Energy bounds for the spin-½ transverse-field Ising chain with bonds from the substitution A → AB, B → BAA

An infinite chain has spins Sₙ of length ½ (ħ = 1). A bond of type A adds −0.25 SˣₙSˣₙ₊₁ to H, and one of type B adds −SˣₙSˣₙ₊₁. Each site adds −0.75 Sᶻₙ. The letters are those of the infinite word that A → AB, B → BAA generates. Bound the ground-state energy per site, e.

Bounds are rounded outwards (lower ones down, upper ones up). Gaps come from the printed bounds.

The word begins ABBAABAAABABBAAABABABBAA. The letter counts transform by [[1, 2], [1, 1]], with leading eigenvalue 1 + √2, so A and B have frequencies 2 − √2 and −1 + √2. Counting longer words in the substituted ones gives theirs likewise. Share each term equally among the windows of three spins that hold it. H is the sum of the windows' operators, so e is at least the mean of their lowest levels.

bonds | frequency | operator | lowest level
AA | (2 − √2)/2 | −0.125 Sˣ₁Sˣ₂ − 0.125 Sˣ₂Sˣ₃ − 0.25 Sᶻ₁ − 0.25 Sᶻ₂ − 0.25 Sᶻ₃ | −0.3789
AB | (2 − √2)/2 | −0.125 Sˣ₁Sˣ₂ − 0.5 Sˣ₂Sˣ₃ − 0.25 Sᶻ₁ − 0.25 Sᶻ₂ − 0.25 Sᶻ₃ | −0.4067
BA | (2 − √2)/2 | −0.5 Sˣ₁Sˣ₂ − 0.125 Sˣ₂Sˣ₃ − 0.25 Sᶻ₁ − 0.25 Sᶻ₂ − 0.25 Sᶻ₃ | −0.4067
BB | (−4 + 3√2)/2 | −0.5 Sˣ₁Sˣ₂ − 0.5 Sˣ₂Sˣ₃ − 0.25 Sᶻ₁ − 0.25 Sᶻ₂ − 0.25 Sᶻ₃ | −0.4367

So e ≥ −0.4022.

From above, cut the chain into blocks in symmetrized ground states, so that cut bonds average to zero. For example, open blocks have ground energies −0.753 for A, −0.791 for B, −1.508 for AAA, −1.546 for AAB, −1.546 for ABA, −1.586 for ABB and −1.584 for BAB. Optimized cuts give e ≤ −0.3873 for blocks of up to 2 spins, −0.39284 for 4, −0.39312 for 6, −0.39329 for 8, −0.39337 for 10, −0.39341 for 12 and −0.39344 for 14. With up to six, the main blocks are BABBA (43% of the spins), ABBA (25%) and BAAAB (18%). After 8 substitutions A and B become blocks of 985 and 1393 spins that tile the chain with the frequencies of A and B. On them, matrix-product states of bond dimension 16 have energies of at most −387.749 and −548.320, so the mean energy over the mean length gives e ≤ −0.393639.

In the optimized lower bounds below, each window may pass to the next any operator on their common spins, which can beat the shares printed above. A gap is the distance to −0.393639, as a fraction of |e| ≈ 0.393639.

spins | words | equal shares | gap | optimized | gap | time
3 | 4 | −0.4022 | 2.2% | −0.3959 | 0.57% | 0.08 s
4 | 7 | −0.3995 | 1.5% | −0.39394 | 0.076% | 0.2 s
5 | 11 | −0.3981 | 1.1% | −0.393693 | 0.014% | 0.5 s
6 | 15 | −0.3972 | 0.90% | −0.393667 | 0.0071% | 5 s

Hence −0.393667 ≤ e ≤ −0.393639. The lower bound comes from the optimized windows of six spins in this table, by a separate certificate that is not printed.